Weighted clusters for the spin-1 bilinear-biquadratic model on the kagome lattice with fully connected hexagons, J = (0.8, 0.2, 1), b = 0.8

Spins 1 sit on the infinite kagome lattice with fully connected hexagons. Its 2D cell has three sites (A1 to A3), and A2(0,−1) is A2 shifted by (0,−1) cells. Each cell's 15 bonds form three symmetry classes:
class 1, J₁ = 0.8: A1–A2, A1–A2(0,−1), A1–A3, A1–A3(1,−1), A2–A3, A2–A3(1,0) (making a connected net)
class 2, J₂ = 0.2: A1–A2(−1,0), A1–A2(1,−1), A1–A3(1,0), A1–A3(0,−1), A2–A3(0,1), A2–A3(1,−1) (second neighbours, making separate nets)
class 3, J₃ = 1: A1–A1(1,0), A2–A2(1,−1), A3–A3(0,1) (diameters of the hexagons, making chains)
H = Σ J [Sᵢ·Sⱼ + b (Sᵢ·Sⱼ)²] counts each bond once, with b = 0.8 and ħ = 1. Bound the ground-state energy per site, e.

Bounds are rounded outwards (lower ones down, upper ones up). Gaps and percentages come from the printed numbers.

Let c₁, c₂, c₃ be the means of ⟨S·S⟩ over each class and q₁, q₂, q₃ those of ⟨(S·S)²⟩ over each class. Then e = 1.6 c₁ + 0.4 c₂ + c₃ + 1.28 q₁ + 0.32 q₂ + 0.8 q₃. One bond has S·S = −2, −1, 1 at total spin 0, 1, 2, with levels 0.96, −0.16, 1.44 in class 1; 0.24, −0.04, 0.36 in class 2; 1.2, −0.2, 1.8 in class 3. Term by term, e ≥ −2 × 0.16 − 2 × 0.04 − 0.2 = −0.6000.

Any state bounds e from above. These repeat a unit along the given cell vectors, perhaps with commuting or disjoint gates on top, so that interval arithmetic can evaluate them on the infinite lattice.
optimized unit | repeated by | e ≤
twelve unentangled spins | (2,0) (0,2) | 2.3306
one 10-site and one 8-site cluster | (3,−3) (1,1) | 2.0966
one 10-site and one 8-site cluster joined by six 3-site gates | (3,−3) (1,1) | 1.9814

For Anderson's cluster bound, spread one cell's total couplings, 4.8 for c₁, 1.2 for c₂, 3 for c₃, 3.84 for q₁, 0.96 for q₂ and 2.4 for q₃, over the matching terms in a cluster, to make an operator W. Averaged over its symmetry copies, ⟨W⟩ = 3e in the ground state, so e ≥ λ/3 for its lowest eigenvalue λ. The weights can be tuned, and other terms added with weights that cancel over equivalent places, since neither changes that average. These are six of 49 clusters tried with tuned weights, each the best trade-off of bound and simplicity in its size range, except V, picked as a weaker contrast:
I, a tetrahedron: A1, A3, A1(−1,0), A2(−1,0)
II, a 5-site simplex: A1, A3, A1(−1,0), A2(−1,0), A3(0,−1)
III, a 5-site simplex with two of its 22 neighbours: A1, A3, A1(−1,0), A2(−1,0), A3(0,−1), A2(0,−1), A2(−2,1)
IV, a tetrahedron with four of its 19 neighbours: A1, A3, A1(−1,0), A2(−1,0), A2(0,−1), A3(0,−1), A3(0,1), A2(−2,1)
V, a class-3 bond with six of its 14 neighbours: A1, A1(1,0), A1(−1,0), A1(2,0), A3, A2(1,0), A2(0,−1), A3(2,−1)
VI, a tetrahedron with five of its 19 neighbours: A1, A3, A1(−1,0), A2(−1,0), A1(−1,1), A2(0,−1), A3(0,−1), A3(0,1), A2(−2,1)

The table has certified lower bounds on e, with the number of free weights in brackets. The gap is from a row's best bound to the best trial state's energy, relative to 1.2186, that state's depth below the infinite-temperature energy 3.2.
cluster | sites | bonds by class | equal weights | tuned weights | added pair terms | added four-site terms | gap | seconds
I | 4 | 3+2+1 | 0.7913 | 0.8732 (2) | none free | none free | 91% | 0.1
II | 5 | 4+4+2 | 1.0814 | 1.2565 (6) | none free | 1.2566 (7) | 59% | 0.2
III | 7 | 6+6+4 | 1.3831 | 1.4781 (14) | none free | 1.4791 (31) | 41% | 0.9
IV | 8 | 6+6+5 | 1.3325 | 1.4943 (14) | 1.4967 (18) | 1.5003 (65) | 39% | 4
V | 8 | 4+6+3 | 0.8161 | 0.9506 (4) | none free | none free | 85% | 0.8
VI | 9 | 8+8+5 | 1.3285 | 1.5497 (18) | 1.5581 (24) | not run | 35% | 6
On VI, tuned weights close 34% of the gap from 1.3285 and added pair terms 1.3%. The 7 sites of III beat the 8 of V by 0.5285.

Number the sites of II from 1 to 5. Each row's terms share its weight evenly.
for | terms | equal weight | mean in a ground state of that W | tuned weight
c₁ | 1–2, 3–5 | 2.4 | −0.478 | 2.765
c₁ | 2–4, 3–4 | 2.4 | −0.647 | 2.035
c₂ | 1–4, 4–5 | 0.6 | −0.602 | 0.295
c₂ | 1–5 | 0.3 | 0.516 | 0.135
c₂ | 2–3 | 0.3 | 0.558 | 0.77
c₃ | 1–3, 2–5 | 3 | −0.810 | 3
q₁ | 1–2, 3–5 | 1.92 | 1.233 | 2.272
q₁ | 2–4, 3–4 | 1.92 | 1.139 | 1.568
q₂ | 1–4, 4–5 | 0.48 | 1.114 | 0.141
q₂ | 1–5 | 0.24 | 1.441 | 0.082
q₂ | 2–3 | 0.24 | 1.399 | 0.737
q₃ | 1–3, 2–5 | 2.4 | 1.101 | 2.4
Equal weights let c₂ be −0.602 on 1–4 but 0.558 on the equivalent 2–3. Tuning gives these two terms the weights 0.15 and 0.77, and both means become 0.052 in a mixture of the tuned W's lowest states. For total Sᶻ = 0, 1, 2, 3, 4, W's lowest levels are 3.7691, 3.7691, 3.7705, 5.6129, 9.5962, and no other sector goes below the least of them. With these rounded weights, interval Cholesky factorization proves W ≥ 3.7691, so e ≥ 1.2563. The table's 1.2565 comes from a separate certificate, with the weights tuned to seven decimals.

The best lower bound is the table's entry for VI with added pair terms, whose certificate isn't printed. So 1.5581 ≤ e ≤ 1.9814, which is 0.3492 to 0.7725 below the unentangled state's 2.3306.
uncertified mean | optimum of cluster VI | best trial state | difference × coefficient in e
c₁ | −0.4890 | −0.4486 | 0.0646
c₂ | 0.1027 | 0.4396 | 0.1348
c₃ | −0.6975 | −0.6063 | 0.0912
q₁ | 1.2665 | 1.3226 | 0.0718
q₂ | 1.3077 | 1.2414 | −0.0212
q₃ | 1.1969 | 1.2992 | 0.0818
The last column adds up to 0.4230, which differs from cluster VI's gap of 0.4233 owing to rounding.

Retuning cluster IV, without added terms, at other values of b gives these bounds, beside some of its uncertified means:
b | e ≥ | q₁ | q₂ | q₃
0.2 | −1.6144 | 2.29 | 1.01 | 2.12
0.4 | −0.3982 | 2.18 | 1.07 | 2.04
0.6 | 0.7130 | 1.52 | 1.22 | 1.44
1 | 2.2138 | 1.16 | 1.29 | 1.18
1.2 | 2.9193 | 1.15 | 1.32 | 1.15
1.6 | 4.3089 | 1.13 | 1.38 | 1.09
Used as a trial state at another b, the original ground state has energy e + (1.6 q₁ + 0.4 q₂ + q₃)(b − 0.8), which can't be below that row's bound. Since e ≤ 1.9814, b = 0.4 gives 1.6 q₁ + 0.4 q₂ + q₃ ≤ (−0.3982 − 1.9814)/(−0.4) ≤ 5.949.